Driven two-photon Jaynes–Cummings model with a Kerr term: which of two sectors lies lower

A doublet (σz = ±1, σ₊ = σ₋† = |↑⟩⟨↓|) couples to an untruncated oscillator a. In units of a's quantum,
H = a†a + 1.5σz + 0.1a†²a² + 0.6(a²σ₊ + a†²σ₋) + (σ₊ + σ₋).
E₁ is the lowest energy among the states that H connects to |0,↓⟩ (no quanta), and E₂ the same for |1,↓⟩. Enclose E₂ − E₁.

Bounds are rounded outwards (lower ones down, upper ones up), and pivots are rounded down. Gaps come from the printed numbers.

First sector. a²σ₊ annihilates |0,↓⟩, and σ₊ and a†²σ₋ alternately generate |0,↓⟩, |0,↑⟩, |2,↓⟩, |2,↑⟩, |4,↓⟩, …. In this chain d(n) = ⟨n|H|n⟩ and β(n) = ⟨n−1|H|n⟩², counting sites from 0.
|2j,↓⟩: d(2j) = 2j − 1.5 + 0.1(2j)(2j−1) = 0.4j² + 1.8j − 1.5, β(2j) = 0.36(2j)(2j−1).
|2j,↑⟩: d(2j+1) = 2j + 1.5 + 0.1(2j)(2j−1) = 0.4j² + 1.8j + 1.5, β(2j+1) = 1.
Thus d = −1.5, 1.5, 0.7, 3.7, 3.7, 6.7, 7.5, 10.5, … and β = 0, 1, 0.72, 1, 4.32, 1, 10.8, 1, ….

Second sector. a²σ₊ annihilates |1,↓⟩, and σ₊ and a†²σ₋ alternately generate |1,↓⟩, |1,↑⟩, |3,↓⟩, |3,↑⟩, |5,↓⟩, ….
|2j+1,↓⟩: d(2j) = (2j+1) − 1.5 + 0.1(2j+1)(2j) = 0.4j² + 2.2j − 0.5, β(2j) = 0.36(2j+1)(2j).
|2j+1,↑⟩: d(2j+1) = (2j+1) + 1.5 + 0.1(2j+1)(2j) = 0.4j² + 2.2j + 2.5, β(2j+1) = 1.
Thus d = −0.5, 2.5, 2.1, 5.1, 5.5, 8.5, 9.7, 12.7, … and β = 0, 1, 2.16, 1, 7.2, 1, 15.12, 1, ….

In the first sector, ψ = (50, −17, 6, −1) has Σψ² = 2826 and Σdψ² = −3750 + 433.5 + 25.2 + 3.7 = −3287.6, and the links subtract 2(850√1 + 102√0.72 + 6√1) ≥ 1885, so ⟨H⟩ ≤ (−3287.6 − 1885)/2826 ≤ −1.83. For any weight q > 0, a link can lower the energy by at most qψ(n)² + (β/q)ψ(n−1)², by a completed square. So H ≥ diag R, with R(n) = d(n) − q(n) − β(n+1)/q(n+1) and q(0) = 0. In the second sector, q(2j) = 1.2(2j+1) and q(2j+1) = 4 give, for n ≥ 1,
R(2j) = 0.4j² + 2.2j − 0.5 − 1.2(2j+1) − 0.25 = 0.4j² − 0.2j − 1.95,
R(2j+1) = 0.4j² + 2.2j + 2.5 − 4 − 0.3(2j+2) = 0.4j² + 1.6j − 2.1.
Beyond site 3, R(n) ≥ R(4) = −0.75 ≥ x = −0.885, so there the pivots of H − x, eliminated inwards by p(n) = d(n) − x − β(n+1)/p(n+1), are at least q(n). From q(4) = 6, rounding down:
p(3): 5.985 − 7.2/6 → 4.785
p(2): 2.985 − 1/4.785 → 2.776
p(1): 3.385 − 2.16/2.776 → 2.606
p(0): 0.385 − 1/2.606 → 0.001
All are positive, so E₂ ≥ −0.885 > −1.83 ≥ E₁.

Conversely, for E₂, ψ = (50, −19, 10, −2) has Σψ² = 2965 and Σdψ² = −1250 + 902.5 + 210 + 20.4 = −117.1, and the links subtract 2(950√1 + 190√2.16 + 20√1) ≥ 2498.4, so ⟨H⟩ ≤ (−117.1 − 2498.4)/2965 ≤ −0.882. For E₁, q(2j) = 1.25(2j) and q(2j+1) = 4 give
R(2j) = 0.4j² + 1.8j − 1.5 − 1.25(2j) − 0.25 = 0.4j² − 0.7j − 1.75,
R(2j+1) = 0.4j² + 1.8j + 1.5 − 4 − 0.288(2j+1) = 0.4j² + 1.224j − 2.788.
Beyond site 3, R(n) ≥ R(4) = −1.55 ≥ x = −1.833, and from q(4) = 5:
p(3): 5.533 − 4.32/5 → 4.669
p(2): 2.533 − 1/4.669 → 2.318
p(1): 3.333 − 0.72/2.318 → 3.022
p(0): 0.333 − 1/3.022 → 0.002
Hence 0.945 ≤ E₂ − E₁ ≤ −0.882 + 1.833 = 0.951.

With more digits, and the two gaps' sum relative to the splitting of about 0.947:
last site kept | E₁ | E₂ | both gaps/splitting | decided | time
1 | [−2.05, −1.80] | [−1.75, −0.80] | 1.3 | yes | 5 ms
2 | [−1.8316, −1.8285] | [−0.8853, −0.8771] | 0.012 | yes | 7 ms
3 | [−1.83110, −1.83065] | [−0.8839, −0.8823] | 0.0022 | yes | 5 ms
4 | [−1.831064, −1.831041] | [−0.883782, −0.883713] | 9.7e-5 | yes | 4 ms
So 0.947259 ≤ E₂ − E₁ ≤ 0.947351 from the last row, against 1 without the coupling. The last row's upper states have ⟨a†a⟩ ≈ 0.0275 and ⟨σz⟩ ≈ −0.804, against ⟨a†a⟩ ≈ 1.07 and ⟨σz⟩ ≈ −0.750 (uncertified).

With the couplings scaled by λ:
λ | E₂ − E₁
0.25 | [0.999, 1.000]
0.5 | [0.996, 0.997]
0.75 | [0.982, 0.983]
1 | [0.947, 0.948]
1.25 | [0.880, 0.881]
1.5 | [0.776, 0.777]
2 | [0.466, 0.467]